Raising a lower bound with cutting planes, one fixed square at a time: 4 electrons in 4 orbitals of the cation C1C[NH2+]1 with its C1–N bond stretched to 1.90 Å

The cation C₂H₆N⁺ (SMILES C1C[NH2+]1, with its heavy atoms numbered from the left), with its C1–N bond stretched from 1.46 to 1.90 Å. Bond lengths in Å: C1–H4 1.08. We keep 4 electrons in 4 localized RHF/6-31G orbitals, and freeze the other 20. Filled in the mean field: 1 = σ(C1–H4), 2 = p(C1) + p(N). Empty: 3 = σ*(C1–N), 4 = σ*(C1–H4).

Let a_p and b_p remove an up and a down electron from orbital p, and E_pq = a_p†a_q + b_p†b_q. Then H = Σ h_pq E_pq + ½ Σ (pq|rs) (E_pq E_rs − δ_qr E_ps) is defined by these rounded integrals, with h_pq = h_qp and (pq|rs) = (qp|rs) = (rs|pq). Any others are set to zero. That can drop small repulsion integrals, apart from their mean field, which we add to h. With that and the rounding, this H is only a model of the active space. Energies are in millihartree.
h11 = −2225, h22 = −1811, h33 = −1673, h44 = −1279, h12 = −44, h13 = −50, h14 = −84, h23 = −64, h24 = −13, h34 = −39
(11|11) = 710, (11|22) = 277, (11|33) = 468, (11|44) = 649, (22|22) = 558, (22|33) = 410, (22|44) = 265, (33|33) = 558, (33|44) = 443, (44|44) = 651
(12|12) = 7, (13|13) = 39, (14|14) = 158, (23|23) = 94, (24|24) = 4, (34|34) = 25
(11|12) = −2, (11|13) = 3, (11|14) = 12, (11|23) = 90, (11|24) = 10, (22|12) = 10, (22|13) = 24, (22|14) = 38, (22|23) = −100, (22|24) = −3, (22|34) = 14, (33|12) = 7, (33|13) = 13, (33|14) = 108, (33|23) = 52, (33|24) = 3, (33|34) = 3, (44|12) = −3, (44|14) = −27, (44|23) = 83, (44|24) = 10, (44|34) = −2
(12|13) = 16, (12|14) = 4, (12|24) = 4, (12|34) = 11, (13|14) = 2, (13|23) = −3, (13|24) = 10, (13|34) = 28, (14|23) = 29, (14|24) = −4, (14|34) = −2, (23|24) = 5, (23|34) = −4, (24|34) = 9

E₀ is the lowest energy of this finite-basis H for N↑ = 2 up and N↓ = 2 down electrons. Write u_p = a_p†a_p and d_p = b_p†b_p for the occupations. ⟨H⟩ is linear in the moments, the expectation values of normal-ordered products, which make up the reduced density matrices (RDMs). As H is real, we can take the state to be real, so that a product and its adjoint have the same moment. We also average every state over exchanging up and down, so that ⟨d1⟩ = ⟨u1⟩ and so on. Minimizing ⟨H⟩ over all values of the moments that meet a chosen set of necessary conditions is a semidefinite program, and gives a lower bound (the variational 2-RDM method, or bootstrap).

The N-representability conditions that we impose are:
- Sum rules: ⟨(N↑ − 2)X⟩ = ⟨(N↓ − 2)X⟩ = 0, where X is 1, a_p†a_q or b_p†b_q.
- The square O†O has ⟨O†O⟩ ≥ 0 for every real combination O of the operators in a chosen basis, so that their moment matrix ⟨A†B⟩ is positive semidefinite. It has a block for each way of changing N↑ and N↓, up to exchanging them: a†a (with b†b and 1), a†b, aa, ba, a†a†, a†b†, a and a†. Complete blocks give the P (pair), Q (hole pair) and G (particle–hole) conditions.

For a cubic operator O, the three-body terms cancel in the anticommutator {O†, O} = O†O + OO†, which we take as its square. So ⟨{O†, O}⟩ ≥ 0 is one more condition on the same moments (Erdahl). Cubic operators in the basis get blocks of their own, with entries ⟨{A†, B}⟩. The blocks are a†aa (with b†ba) and b†aa, which if complete give the T2 condition, and aaa and baa, which give T1.

This H is small enough to diagonalize, so we do that first. To make a trial state, we take the main kets of the exact lowest state, and optimize and round their amplitudes. This trial state, which we don't normalize, gives an upper bound. In its kets, pq creates the singlet pair a_p†b_q† + a_q†b_p†, and pp creates a_p†b_p†.
ψ = 1000|11 22⟩ − 109|11 33⟩ − 87|22 44⟩ + 41|11 23⟩ − 27|22 33⟩ − 22|14 23⟩ − 13|13 24⟩ + 10|33 44⟩ + 8|14 33⟩ − 7|12 33⟩ − 5|11 34⟩ − 5|14 22⟩ − 4|12 44⟩ − 4|23 44⟩ − 3|13 22⟩
Its energy is U ≈ −5737.044, and its correlation energy, counted from its first ket, is 27. The orbitals hold 1.98, 1.97, 0.03 and 0.02 electrons. By the gap we mean U minus the lower bound, and by a gain or loss a rise or fall of the lower bound. We also use E₀ to judge our progress and decide when to stop.

We start with every linear and quadratic operator in the basis. The bound is then −5738.392.

Instead of enlarging the basis, we now add cutting planes: single conditions ⟨{O†, O}⟩ ≥ 0, in which O has up to 5 terms with fixed coefficients. The most violated cut on a few operators is the lowest eigenvector of their moment matrix at the minimizer. We also try 1 − θ times that matrix plus θ times the trial state's, which favours an O that nearly annihilates ψ. The eigenvectors are scaled and rounded to integers.

If the square averages to −v at the minimizer and to s in ψ, then moving the minimizer a fraction v/(v + s) of the way to ψ satisfies the cut. So its gain has the ceiling gap × v/(v + s). At each step we search the cubic operators for small sets that give a violated cut, and shortlist up to ten by cheap estimates that use ψ. We make their cuts for θ = 0, 0.5, 0.8 and 0.95, and discard any that the minimizer satisfies. We try the rest by solving again, and keep the best. Those that we show or work through are picked afterwards: the winner, and a random sample that favours cuts from the same set. Choices are made before rounding, and ties or very near ties are broken arbitrarily. Gains, losses and computed bounds follow from the rounded gaps, so a very small gain or loss shows as zero. Moments, matrix entries, weights and other diagnostics are each rounded from unrounded values, so they can disagree in the last digits, or show as zero when small. Numbers are computed in floating point unless they are called proved. Proved bounds are rounded outwards, and the windows between them come from the printed numbers, as do percentages. By the minimizer we mean the optimal moments, taken near their analytic centre if they aren't unique.

The dual solution is a certificate: it writes ⟨H⟩ as the bound plus nonnegative terms, such as weighted squares. A term's slack is its value in ψ, so the slacks add up to the gap and show where the bound, or ψ, falls short. In a tight certificate, an operator's square can therefore have a large weight only if the operator nearly annihilates ψ. A certificate's split into squares isn't unique, so squares that we quote in different places can come from different splits.

Step 1. The gap is 1.348. We try 33 cuts, and show 8.
Slack in each block or other part of the certificate, leaving out any that rounds to zero: a†a 0.87, a†b 0.12, aa 0.03, ba 0.13, a†a† 0.02, a†b† 0.18.
Terms with most slack, taking at most one from each block: the square of u3 + d3 + 0.99 u2 − 2.03 + … with weight 56 has 0.45.
The minimizer has ⟨u2u3⟩ = 0.0003 (0.0009 in ψ) and ⟨a1†b1†b3a3⟩ = −0.030 (−0.026 in ψ; coefficient 78 in ⟨H⟩, counting every term with this moment). For A = b1†a3a2 and B = b3†a2a1,
⟨{A†, A}⟩ = ⟨u1⟩ − ⟨u1d2⟩ − ⟨u1d3⟩ + ⟨u2u3⟩ = 0.00038
⟨{A†, B}⟩ = ⟨a1†b1†b3a3⟩ = −0.0302, ⟨{B†, B}⟩ = ⟨u3⟩ + ⟨u1u2⟩ − ⟨u1d3⟩ − ⟨u2d3⟩ = 0.976
In ψ, these entries are 0.00073524; −0.026328, 0.9753.
θ | O | ⟨{O†, O}⟩ | in ψ | ceiling | gain
0 | 28A + B | −0.42 | 0.077 | 1.14 | 0.206
0.5 | 31A + B | −0.53 | 0.050 | 1.23 | 0.256
0.8 | 33A + B | −0.60 | 0.038 | 1.27 | 0.280
0.95 | 35A + B | −0.67 | 0.033 | 1.28 | 0.295
0.95 | 17 b3†a3a2 + 13 b4†a4a2 − 4 b1†a3a1 + b4†a3a1 | −0.12 | 0.007 | 1.27 | 0.027
0.5 | 30 b3†a4a1 − b1†a4a3 | −0.54 | 0.094 | 1.15 | 0.212
0.95 | 34 b3a3a2 − b1a2a1 | −0.70 | 0.082 | 1.21 | 0.246
0.95 | 17 b3a4a1 − 13 b4a3a1 + 4 b1a4a2 − b4a4a2 | −0.12 | 0.007 | 1.27 | 0.027
We keep the square of 35 b1†a3a2 + b3†a2a1. To see why b1†a3a2 and b3†a2a1 go together, note that b1†a3a2|22 33⟩ = b3†a2a1|11 22⟩. These kets have amplitudes −27 and 1000 in ψ, so they cancel in b1†a3a2 + 0.027 b3†a2a1. Its square averages to 0.000025 in ψ, against 0.00074 for b1†a3a2 alone.

Step 2. The gap is 1.053. We try 17 cuts, and show 6.
The minimizer has ⟨a1†b3†b4a2⟩ = −0.0037 (−0.0025 in ψ; coefficient 44 in ⟨H⟩). For A = b1†a4a1 and B = b2†a3a1,
⟨{A†, A}⟩ = ⟨u1⟩ + ⟨u1u4⟩ − ⟨u1d1⟩ − ⟨u1d4⟩ = −0.00008
⟨{A†, B}⟩ = −⟨a1†b3†b4a2⟩ = 0.0037, ⟨{B†, B}⟩ = ⟨u2⟩ + ⟨u1u3⟩ − ⟨u1d2⟩ − ⟨u2d3⟩ = 0.019
In ψ, these entries are 0.000402; 0.002465, 0.0191.
θ | O | ⟨{O†, O}⟩ | in ψ | ceiling | gain
0 | 5A − B | −0.020 | 0.0045 | 0.86 | 0.260
0.5 | 6A − B | −0.028 | 0.0040 | 0.92 | 0.317
0.95 | 7A − B | −0.037 | 0.0043 | 0.94 | 0.346
0.5 | 40 b1†a4a1 − b3†a2a1 | −0.64 | 0.59 | 0.55 | 0.175
0 | 2 b2a4a1 + 2 b3a4a1 + 2 b1a4a2 + b1a3a1 | −0.013 | 0.0041 | 0.80 | 0.243
0 | 5 b1a3a2 + b2a4a2 | −0.020 | 0.0045 | 0.86 | 0.260
We keep the square of 7 b1†a4a1 − b2†a3a1. Since b2†a3a1 puts an electron into the nearly full p(C1) + p(N), and its adjoint puts an electron into the nearly full σ(C1–H4), both nearly annihilate ψ, and its square averages to only 0.019 there.

Step 3. The gap is 0.707. We try 21 cuts, and show 6.
Slack by part: a†a 0.42, a†b 0.08, aa 0.01, ba 0.06, a†a† 0.01, a†b† 0.05, cuts 0.08.
The minimizer has ⟨u3d4⟩ = 0.0018 (0.0008 in ψ) and ⟨u3d3⟩ = 0.0135 (0.0126 in ψ). For A = b2†a4a2, B = b3†a4a3, C = b1†a3a2 and D = b2†a3a1,
⟨{A†, A}⟩ = ⟨u2⟩ + ⟨u2u4⟩ − ⟨u2d2⟩ − ⟨u2d4⟩ = 0.00268
⟨{A†, B}⟩ = −⟨a2†b3†b2a3⟩ = −0.00219, ⟨{B†, B}⟩ = ⟨u3⟩ + ⟨u3u4⟩ − ⟨u3d3⟩ − ⟨u3d4⟩ = 0.00177
⟨{A†, C}⟩ = −⟨a1†b4†b3a2⟩ = 0.00032, ⟨{B†, C}⟩ = ⟨a1†b4†b2a3⟩ = −0.00042, ⟨{C†, C}⟩ = ⟨u1⟩ − ⟨u1d2⟩ − ⟨u1d3⟩ + ⟨u2u3⟩ = 0.0008
⟨{A†, D}⟩ = ⟨a1†a3†a4a2⟩ = −0.0049, ⟨{B†, D}⟩ = ⟨a1†b3†b2a4⟩ = 0.00127, ⟨{C†, D}⟩ = −⟨a1†b1†b2a2⟩ = −0.0029, ⟨{D†, D}⟩ = ⟨u2⟩ + ⟨u1u3⟩ − ⟨u1d2⟩ − ⟨u2d3⟩ = 0.0188
In ψ, these entries are 0.00266; −0.00204, 0.00182; 0.000545, −0.00024, 0.00074; −0.00395, 0.00149, −0.00287, 0.0191.
θ | O | ⟨{O†, O}⟩ | in ψ | ceiling | gain
0 | 3A + 3B + 2C + D | −0.012 | 0.0031 | 0.56 | 0.065
0.5 | 4A + 4B + 3C + D | −0.022 | 0.0026 | 0.63 | 0.071
0.8 | 5A + 5B + 2C + D | −0.026 | 0.0021 | 0.65 | 0.059
0.8 | 9 b1†a3a1 + 2 b1†a4a2 − b4†a3a1 | −0.049 | 0.0092 | 0.60 | 0.042
0.5 | 4 b3a2a1 − 4 b2a3a1 + 3 b1a4a1 − b2a4a2 | −0.022 | 0.0026 | 0.63 | 0.071
0.95 | 9 b1a4a2 + 2 b1a3a1 − b2a3a2 − b4a4a2 | −0.055 | 0.0081 | 0.62 | 0.050
We keep the square of 4 b2†a4a2 + 4 b3†a4a3 + 3 b1†a3a2 + b2†a3a1. Since b1†a3a2 puts an electron into the nearly full σ(C1–H4), and its adjoint puts an electron into the nearly full p(C1) + p(N), both nearly annihilate ψ, and its square averages to only 0.0007 there.

Step 4. The gap is 0.636. We try 19 cuts, and show 5.
Terms with most slack: the square of a1†a4 + b1†b4 − 0.87 a2†a3 − 1.27 + … with weight 92 has 0.16; the square of a1†b1 + 0.66 a1†b4 − 0.53 a3†b3 − 0.5 a2†b3 + … with weight 58 has 0.06.
The minimizer has ⟨a1†a4†a3a2⟩ = 0.0001 (−0.0003 in ψ; coefficient 4 in ⟨H⟩). For A = b1†a4a1, B = b1†a3a2 and C = b2†a3a1,
⟨{A†, A}⟩ = ⟨u1⟩ + ⟨u1u4⟩ − ⟨u1d1⟩ − ⟨u1d4⟩ = 0.000349
⟨{A†, B}⟩ = ⟨a1†a4†a3a2⟩ = 0.00006, ⟨{B†, B}⟩ = ⟨u1⟩ − ⟨u1d2⟩ − ⟨u1d3⟩ + ⟨u2u3⟩ = 0.000725
⟨{A†, C}⟩ = −⟨a1†b3†b4a2⟩ = 0.002533, ⟨{B†, C}⟩ = −⟨a1†b1†b2a2⟩ = −0.00268, ⟨{C†, C}⟩ = ⟨u2⟩ + ⟨u1u3⟩ − ⟨u1d2⟩ − ⟨u2d3⟩ = 0.01837
In ψ, these entries are 0.00040; −0.00031, 0.00074; 0.00247, −0.00287, 0.0191.
θ | O | ⟨{O†, O}⟩ | in ψ | ceiling | gain
0 | 4A − 3B − C | −0.0073 | 0.0026 | 0.47 | 0.034
0.5 | 5A − 3B − C | −0.010 | 0.0031 | 0.49 | 0.037
0.8 | 5A − 2B − C | −0.0073 | 0.0021 | 0.49 | 0.054
0.5 | 5 b1†a4a1 − 4 b1†a3a2 − 3 b3†a3a1 − 2 b3†a4a3 | −0.022 | 0.0070 | 0.48 | 0.034
0.5 | 4 b4a3a1 + 3 b2a4a1 + 3 b3a4a1 + b1a3a1 + b4a4a2 | −0.020 | 0.0042 | 0.53 | 0.019
We keep the square of 5 b1†a4a1 − 2 b1†a3a2 − b2†a3a1.

Step 5. The gap is 0.582. We try 18 cuts, and show 6.
The minimizer has ⟨u3d4⟩ = 0.0020 (0.0008 in ψ). For A = b4†a4a3, B = b4†a4a2 and C = b4†a3a1,
⟨{A†, A}⟩ = ⟨u4⟩ + ⟨u3u4⟩ − ⟨u3d4⟩ − ⟨u4d4⟩ = 0.00013
⟨{A†, B}⟩ = ⟨u4a2†a3⟩ − ⟨d4a2†a3⟩ = −0.00003, ⟨{B†, B}⟩ = ⟨u4⟩ + ⟨u2u4⟩ − ⟨u2d4⟩ − ⟨u4d4⟩ = 0.0013
⟨{A†, C}⟩ = −⟨u3a1†a4⟩ + ⟨d4a1†a4⟩ = 0.0021, ⟨{B†, C}⟩ = ⟨a1†a3†a4a2⟩ = −0.0049, ⟨{C†, C}⟩ = ⟨u4⟩ + ⟨u1u3⟩ − ⟨u1d4⟩ − ⟨u3d4⟩ = 0.020
In ψ, these entries are 0.00024; −0.000165, 0.00106; 0.00167, −0.00395, 0.0207.
θ | O | ⟨{O†, O}⟩ | in ψ | ceiling | gain
0 | 4A − 3B − C | −0.012 | 0.0010 | 0.54 | 0.011
0.95 | 5A − 3B − C | −0.015 | 0.0008 | 0.55 | 0.008
0.5 | 3 b1†a4a1 − 2 b3†a4a3 + 2 b4†a4a1 − b3†a3a1 | −0.0079 | 0.0044 | 0.37 | 0.026
0.5 | 8 b4†a4a2 − 6 b4†a4a3 − 5 b3†a3a2 + 3 b4†a3a1 + b1†a4a2 | −0.10 | 0.017 | 0.50 | 0.031
0.5 | 3 b1a3a2 − 2 b3a2a1 + 2 b4a3a2 + b3a4a2 | −0.0079 | 0.0044 | 0.37 | 0.026
0.8 | 16 b4a2a1 + 13 b4a3a1 + 7 b3a4a1 + 5 b4a4a2 + b1a3a1 | −0.33 | 0.036 | 0.52 | 0.024
We keep the square of 8 b4†a4a2 − 6 b4†a4a3 − 5 b3†a3a2 + 3 b4†a3a1 + b1†a4a2.

Step 6. The gap is 0.551. We try 25 cuts, and show 6.
The minimizer has ⟨u1a2†a3⟩ = 0.0368 (0.0356 in ψ; coefficient 296 in ⟨H⟩). For A = b1†a2a1, B = b1†a3a1, C = b2†a2a1 and D = b4†a3a1,
⟨{A†, A}⟩ = ⟨u1⟩ + ⟨u1u2⟩ − ⟨u1d1⟩ − ⟨u1d2⟩ = 0.00007
⟨{A†, B}⟩ = ⟨u1a2†a3⟩ − ⟨d1a2†a3⟩ = 0.00054, ⟨{B†, B}⟩ = ⟨u1⟩ + ⟨u1u3⟩ − ⟨u1d1⟩ − ⟨u1d3⟩ = 0.0011
⟨{A†, C}⟩ = ⟨a1†a2⟩ − ⟨d1a1†a2⟩ − ⟨d2a1†a2⟩ = −0.00044, ⟨{B†, C}⟩ = −⟨a1†b2†b3a2⟩ = 0.0002, ⟨{C†, C}⟩ = ⟨u2⟩ + ⟨u1u2⟩ − ⟨u1d2⟩ − ⟨u2d2⟩ = 0.002
⟨{A†, D}⟩ = −⟨a1†b3†b2a4⟩ = −0.0016, ⟨{B†, D}⟩ = ⟨a1†a4⟩ − ⟨d1a1†a4⟩ − ⟨d3a1†a4⟩ = 0.00284, ⟨{C†, D}⟩ = −⟨a2†b3†b2a4⟩ = −0.0002, ⟨{D†, D}⟩ = ⟨u4⟩ + ⟨u1u3⟩ − ⟨u1d4⟩ − ⟨u3d4⟩ = 0.020
In ψ, these entries are 0.000254; 0.000144, 0.00109; −0.00012, 0.00026, 0.0018; −0.00149, 0.00224, −0.00003, 0.0207.
θ | O | ⟨{O†, O}⟩ | in ψ | ceiling | gain
0 | 5A − 3B + C + D | −0.022 | 0.0032 | 0.48 | 0.065
0.5 | 6A − 3B + C + D | −0.028 | 0.0019 | 0.52 | 0.059
0.8 | 8A − 4B + C + D | −0.048 | 0.0012 | 0.54 | 0.056
0.95 | 16A − 7B + 2C + 2D | −0.18 | 0.003 | 0.54 | 0.050
0.95 | 6 b1†a2a1 + 5 b3†a3a2 − 2 b1†a3a1 + b2†a2a1 | −0.039 | 0.0007 | 0.54 | 0.043
0.8 | 7 b1†a2a1 − 3 b1†a3a1 + b4†a3a1 | −0.029 | 0.0026 | 0.51 | 0.038
We keep the square of 5 b1†a2a1 − 3 b1†a3a1 + b2†a2a1 + b4†a3a1.

Step 7. The gap is 0.486. We try 22 cuts, and show 6.
The minimizer has ⟨u3⟩ = 0.0155 (0.0150 in ψ) and ⟨u4⟩ = 0.00867 (0.00837 in ψ). For A = b3a4a1 and B = b4a3a1,
⟨{A†, A}⟩ = 1 − ⟨u1⟩ − ⟨u3⟩ − ⟨u4⟩ + ⟨u1u4⟩ + ⟨u1d3⟩ + ⟨u3d4⟩ = 0.00026
⟨{A†, B}⟩ = ⟨a3†b4†b3a4⟩ = 0.000784, ⟨{B†, B}⟩ = 1 − ⟨u1⟩ − ⟨u3⟩ − ⟨u4⟩ + ⟨u1u3⟩ + ⟨u1d4⟩ + ⟨u3d4⟩ = 0.00095
In ψ, these entries are 0.00036; 0.000582, 0.00106.
θ | O | ⟨{O†, O}⟩ | in ψ | ceiling | gain
0 | 3A − 2B | −0.0033 | 0.00050 | 0.42 | 0.012
0.95 | 5A − 3B | −0.0085 | 0.0011 | 0.43 | 0.013
0.5 | 4 b1†a3a1 − 3 b3†a3a2 + b1†a4a2 + b3†a3a1 | −0.016 | 0.0021 | 0.43 | 0.044
0.5 | 5 b4†a4a2 − 3 b1†a3a1 + 3 b3†a3a2 + b4†a3a1 | −0.027 | 0.0019 | 0.45 | 0.044
0.95 | 5 b3a4a1 + 5 b1a4a2 + b1a3a1 | −0.020 | 0.0046 | 0.40 | 0.023
0.8 | 5 b1a4a2 + 4 b3a4a1 + b1a3a1 + b3a4a2 | −0.024 | 0.0022 | 0.45 | 0.041
We keep the square of 5 b4†a4a2 − 3 b1†a3a1 + 3 b3†a3a2 + b4†a3a1.

Step 8. The gap is 0.442. We try 20 cuts, and show 5.
Slack by part: a†a 0.169, a†b 0.054, aa 0.016, ba 0.018, a†a† 0.015, a†b† 0.040, cuts 0.130.
Terms with most slack: the square of a2†a3 + b2†b3 − 0.92 a1†a4 − 0.92 b1†b4 + … with weight 88 has 0.09; the square of b1†a4a1 − 0.4 b1†a3a2 − 0.2 b2†a3a1 with weight 429 has 0.036.
The minimizer has ⟨d2a1†a3⟩ = −0.008 (−0.003 in ψ; coefficient 96 in ⟨H⟩) and ⟨d2a2†a3⟩ = 0.0418 (0.0404 in ψ; coefficient −400 in ⟨H⟩). For A = b1†a2a1, B = b2†a3a2, C = b3†a3a2 and D = b2†a2a1,
⟨{A†, A}⟩ = ⟨u1⟩ + ⟨u1u2⟩ − ⟨u1d1⟩ − ⟨u1d2⟩ = 0.00023
⟨{A†, B}⟩ = ⟨a1†b2†b1a3⟩ = −0.00027, ⟨{B†, B}⟩ = ⟨u2⟩ + ⟨u2u3⟩ − ⟨u2d2⟩ − ⟨u2d3⟩ = 0.00037
⟨{A†, C}⟩ = ⟨a1†b3†b1a3⟩ = −0.00041, ⟨{B†, C}⟩ = ⟨a2†a3⟩ − ⟨d2a2†a3⟩ − ⟨d3a2†a3⟩ = −0.00004, ⟨{C†, C}⟩ = ⟨u3⟩ + ⟨u2u3⟩ − ⟨u2d3⟩ − ⟨u3d3⟩ = 0.00050
⟨{A†, D}⟩ = ⟨a1†a2⟩ − ⟨d1a1†a2⟩ − ⟨d2a1†a2⟩ = −0.00033, ⟨{B†, D}⟩ = −⟨u2a1†a3⟩ + ⟨d2a1†a3⟩ = −0.0005, ⟨{C†, D}⟩ = ⟨a1†b3†b2a3⟩ = −0.00045, ⟨{D†, D}⟩ = ⟨u2⟩ + ⟨u1u2⟩ − ⟨u1d2⟩ − ⟨u2d2⟩ = 0.0018
In ψ, these entries are 0.0002535; −0.0001443, 0.000393; −0.0002194, 0.0000205, 0.000363; −0.00012, −0.0002643, −0.000164, 0.001813.
θ | O | ⟨{O†, O}⟩ | in ψ | ceiling | gain
0 | 3A + 2B + 2C + D | −0.0069 | 0.00048 | 0.41 | 0.025
0.8 | 4A + 3C + 2B + D | −0.011 | 0.0004 | 0.43 | 0.018
0.95 | 9A + 6C + 4B + 2D | −0.047 | 0.0016 | 0.43 | 0.017
0 | 3 b4†a4a3 − 2 b3†a3a2 | −0.0020 | 0.0017 | 0.239 | 0.007
0.95 | 9 b1a4a3 + 6 b3a4a1 + 4 b2a4a1 + 2 b2a4a3 | −0.047 | 0.0016 | 0.43 | 0.017
We keep the square of 3 b1†a2a1 + 2 b2†a3a2 + 2 b3†a3a2 + b2†a2a1.

Step 9. The gap is 0.417. We try 26 cuts, and show 6.
The minimizer has ⟨a2†b4†b2a4⟩ = −0.0006 (−0.0002 in ψ; coefficient 8 in ⟨H⟩) and ⟨u2d4⟩ = 0.00741 (0.00768 in ψ). For A = b4a2a1 and B = b2a4a1,
⟨{A†, A}⟩ = 1 − ⟨u1⟩ − ⟨u2⟩ − ⟨u4⟩ + ⟨u1u2⟩ + ⟨u1d4⟩ + ⟨u2d4⟩ = 0.00022
⟨{A†, B}⟩ = ⟨a2†b4†b2a4⟩ = −0.000585, ⟨{B†, B}⟩ = 1 − ⟨u1⟩ − ⟨u2⟩ − ⟨u4⟩ + ⟨u1u4⟩ + ⟨u1d2⟩ + ⟨u2d4⟩ = 0.00038
In ψ, these entries are 0.000245; −0.00023, 0.00039.
θ | O | ⟨{O†, O}⟩ | in ψ | ceiling | gain
0 | A + B | −0.00057 | 0.00018 | 0.32 | 0.006
0.8 | 3A + 2B | −0.0035 | 0.0010 | 0.32 | 0.006
0.8 | 40 b2†a3a2 + 30 b3†a3a2 − 26 b1†a3a1 − 11 b1†a4a2 − b3†a2a1 | −1.3 | 0.40 | 0.32 | 0.028
0.8 | 14 b1†a4a1 − 5 b2†a4a1 − 4 b2†a2a1 − 3 b2†a3a1 − b2†a4a2 | −0.035 | 0.010 | 0.32 | 0.006
0 | 5 b3†a3a2 − 4 b1†a3a2 + 3 b2†a2a1 + 3 b4†a3a2 − b4†a3a1 | −0.020 | 0.0055 | 0.33 | 0.009
0.5 | 32 b1†a3a2 − 14 b3†a3a2 + b3†a2a1 | −0.28 | 0.10 | 0.31 | 0.008
We keep the square of 40 b2†a3a2 + 30 b3†a3a2 − 26 b1†a3a1 − 11 b1†a4a2 − b3†a2a1.

Step 10. The gap is 0.389. We try 24 cuts, and show 8.
The minimizer has ⟨u2a1†a3⟩ = −0.0048 (−0.0026 in ψ; coefficient 96 in ⟨H⟩) and ⟨d2a1†a3⟩ = −0.0052 (−0.0028 in ψ; coefficient 96 in ⟨H⟩). For A = b1†a3a2, B = b1†a2a1, C = b3†a3a2 and D = b3†a2a1,
⟨{A†, A}⟩ = ⟨u1⟩ − ⟨u1d2⟩ − ⟨u1d3⟩ + ⟨u2u3⟩ = 0.00054
⟨{A†, B}⟩ = ⟨d1a1†a3⟩ − ⟨u2a1†a3⟩ = 0.00019, ⟨{B†, B}⟩ = ⟨u1⟩ + ⟨u1u2⟩ − ⟨u1d1⟩ − ⟨u1d2⟩ = 0.00016
⟨{A†, C}⟩ = ⟨a1†a3⟩ − ⟨d2a1†a3⟩ − ⟨d3a1†a3⟩ = 0.00021, ⟨{B†, C}⟩ = ⟨a1†b3†b1a3⟩ = −0.00012, ⟨{C†, C}⟩ = ⟨u3⟩ + ⟨u2u3⟩ − ⟨u2d3⟩ − ⟨u3d3⟩ = 0.0003
⟨{A†, D}⟩ = ⟨a1†b1†b3a3⟩ = −0.0234, ⟨{B†, D}⟩ = ⟨a1†a3⟩ − ⟨d1a1†a3⟩ − ⟨d2a1†a3⟩ = 0.0053, ⟨{C†, D}⟩ = −⟨u2a1†a3⟩ + ⟨d3a1†a3⟩ = 0.005, ⟨{D†, D}⟩ = ⟨u3⟩ + ⟨u1u2⟩ − ⟨u1d3⟩ − ⟨u2d3⟩ = 0.98
In ψ, these entries are 0.000735; −0.00004, 0.000254; −0.000079, −0.000219, 0.000363; −0.02633, 0.00293, 0.00296, 0.975.
θ | O | ⟨{O†, O}⟩ | in ψ | ceiling | gain
0 | 27A − 19B − 16C + D | −0.57 | 0.044 | 0.36 | 0.011
0.5 | 29A − 20B − 16C + D | −0.65 | 0.028 | 0.37 | 0.012
0.8 | 30A − 20B − 15C + D | −0.66 | 0.022 | 0.38 | 0.012
0.95 | 32A − 18B − 12C + D | −0.61 | 0.013 | 0.38 | 0.013
0.8 | 9 b4†a4a3 + 8 b2†a3a2 + 4 b1†a3a1 − 3 b2†a4a1 − b4†a3a1 | −0.062 | 0.0021 | 0.38 | 0.009
0.8 | 6 b2†a4a2 − 6 b4†a4a1 + 6 b4†a3a2 + 3 b3†a4a2 + b2†a3a1 | −0.021 | 0.0045 | 0.32 | 0.009
0.5 | 7 b4a2a1 + 6 b2a4a1 − 3 b2a3a2 − 3 b1a4a2 + b4a4a2 | −0.038 | 0.0038 | 0.35 | 0.009
0.5 | 29 b1a4a1 − 20 b1a4a3 − 16 b3a4a1 + b3a4a3 | −0.65 | 0.028 | 0.37 | 0.012
We keep the square of 32 b1†a3a2 − 18 b1†a2a1 − 12 b3†a3a2 + b3†a2a1.

Step 11. The gap is 0.376. We try 18 cuts, and show 5.
The minimizer has ⟨u3d4⟩ = 0.00114 (0.00084 in ψ) and ⟨u2u3⟩ = 0.00063 (0.00093 in ψ). For A = b4†a3a2, B = b3†a4a3, C = b1†a3a2 and D = b3†a4a2,
⟨{A†, A}⟩ = ⟨u4⟩ + ⟨u2u3⟩ − ⟨u2d4⟩ − ⟨u3d4⟩ = 0.00042
⟨{A†, B}⟩ = ⟨a2†b3†b4a4⟩ = −0.00003, ⟨{B†, B}⟩ = ⟨u3⟩ + ⟨u3u4⟩ − ⟨u3d3⟩ − ⟨u3d4⟩ = 0.00181
⟨{A†, C}⟩ = ⟨a1†a4⟩ − ⟨d2a1†a4⟩ − ⟨d3a1†a4⟩ = 0.00012, ⟨{B†, C}⟩ = ⟨a1†b4†b2a3⟩ = −0.00027, ⟨{C†, C}⟩ = ⟨u1⟩ − ⟨u1d2⟩ − ⟨u1d3⟩ + ⟨u2u3⟩ = 0.0006
⟨{A†, D}⟩ = −⟨a3†b3†b4a4⟩ = −0.00196, ⟨{B†, D}⟩ = ⟨u4a2†a3⟩ − ⟨d3a2†a3⟩ = 0.00514, ⟨{C†, D}⟩ = −⟨a1†b4†b3a3⟩ = −0.0002, ⟨{D†, D}⟩ = ⟨u3⟩ + ⟨u2u4⟩ − ⟨u2d3⟩ − ⟨u3d4⟩ = 0.0193
In ψ, these entries are 0.00078302; −0.000117014, 0.00182152; 0, −0.00023695, 0.0007352; −0.00234516, 0.0048317, −0.00013164, 0.0191162.
θ | O | ⟨{O†, O}⟩ | in ψ | ceiling | gain
0 | 6A − 5B − 2C + 2D | −0.015 | 0.0035 | 0.30 | 0.011
0.8 | 9A − 8B − 3C + 3D | −0.035 | 0.0080 | 0.31 | 0.011
0.95 | 8B − 8A − 3D + 2C | −0.028 | 0.0062 | 0.31 | 0.009
0 | 13 b3a2a1 + 10 b2a3a1 + 3 b2a4a2 − b2a2a1 | −0.037 | 0.027 | 0.217 | 0.010
0.95 | 8 b3a2a1 − 8 b4a4a1 + 3 b3a3a1 + 2 b1a4a1 | −0.028 | 0.0062 | 0.31 | 0.009
We keep the square of 6 b4†a3a2 − 5 b3†a4a3 − 2 b1†a3a2 + 2 b3†a4a2.

Steps 12 to 19, showing only what we keep:
step | gap | θ | O | ⟨{O†, O}⟩ | in ψ | ceiling | gain
12 | 0.365 | 0.5 | 7 b4†a4a2 − 4 b1†a3a1 + 2 b4†a3a1 − 2 b4†a3a2 + b2†a4a2 | −0.013 | 0.0047 | 0.268 | 0.014
13 | 0.351 | 0.5 | 7 b4†a4a3 + 2 b2†a3a2 − 2 b4†a4a2 − b4†a3a1 | −0.0085 | 0.0011 | 0.31 | 0.011
14 | 0.340 | 0.8 | 23 b3†a4a3 − 15 b1†a4a1 + 4 b4†a4a2 − b2†a4a3 | −0.14 | 0.027 | 0.285 | 0.011
15 | 0.329 | 0 | 3 b1†a3a2 − 2 b1†a4a1 + 2 b3†a3a1 − 2 b4†a3a2 + b3†a4a3 | −0.0041 | 0.0014 | 0.245 | 0.008
16 | 0.321 | 0.5 | 8 b4†a4a1 − 5 b2†a4a2 − 5 b4†a3a2 − 3 b3†a4a2 − b2†a3a1 | −0.018 | 0.0034 | 0.270 | 0.008
17 | 0.313 | 0.8 | 31 b1†a2a1 − 14 b3†a3a2 + 4 b4†a3a1 + 3 b1†a4a2 + 2 b2†a4a2 | −0.16 | 0.012 | 0.291 | 0.011
18 | 0.302 | 0.95 | 10 b1†a3a1 + 6 b4†a4a2 + 3 b1†a4a2 + 3 b2†a4a1 − b3†a4a3 | −0.019 | 0.010 | 0.198 | 0.013
19 | 0.289 | 0.5 | 11 b4†a4a3 + 8 b3†a3a2 − 4 b2†a4a1 − 2 b4†a3a1 − b2†a4a2 | −0.027 | 0.0029 | 0.261 | 0.006

With 19 cuts, the bound is −5737.327 and the gap is 0.283. We stop here to keep the program small. These are the cuts' weights in the final certificate, and what each is now worth:
step | gain when added | weight now | loss if removed now
1 | 0.295 | 0.40 | 0.126
2 | 0.346 | 0 | 0.000
3 | 0.071 | 0 | 0.000
4 | 0.054 | 2.4 | 0.003
5 | 0.031 | 0 | 0.000
6 | 0.065 | 2.4 | 0.013
7 | 0.044 | 0 | 0.000
8 | 0.025 | 6.4 | 0.019
9 | 0.028 | 0.063 | 0.040
10 | 0.013 | 0.044 | 0.016
11 | 0.011 | 0 | 0.000
12 | 0.014 | 2.4 | 0.008
13 | 0.011 | 3.2 | 0.023
14 | 0.011 | 0.19 | 0.021
15 | 0.008 | 11 | 0.036
16 | 0.008 | 2.0 | 0.026
17 | 0.011 | 0.18 | 0.026
18 | 0.013 | 1.7 | 0.019
19 | 0.006 | 0.31 | 0.006
Putting the cuts' terms into the basis instead (21 more operators), so that the solver can choose the coefficients, leaves a gap of 0.068.

Completing every cubic block would leave a gap of 0.022.

The sum-of-squares certificate for the conditions that we chose, rounded to rational numbers and verified in exact arithmetic, proves E₀ ≥ −5737.327.

With the trial state, we have proved −5737.327 ≤ E₀ ≤ −5737.043, a window of 0.284, or 1.1% of ψ's correlation energy. Our earlier diagonalization gave E₀ ≈ −5737.066, so the lower bound is off by 0.261 and the upper by 0.023.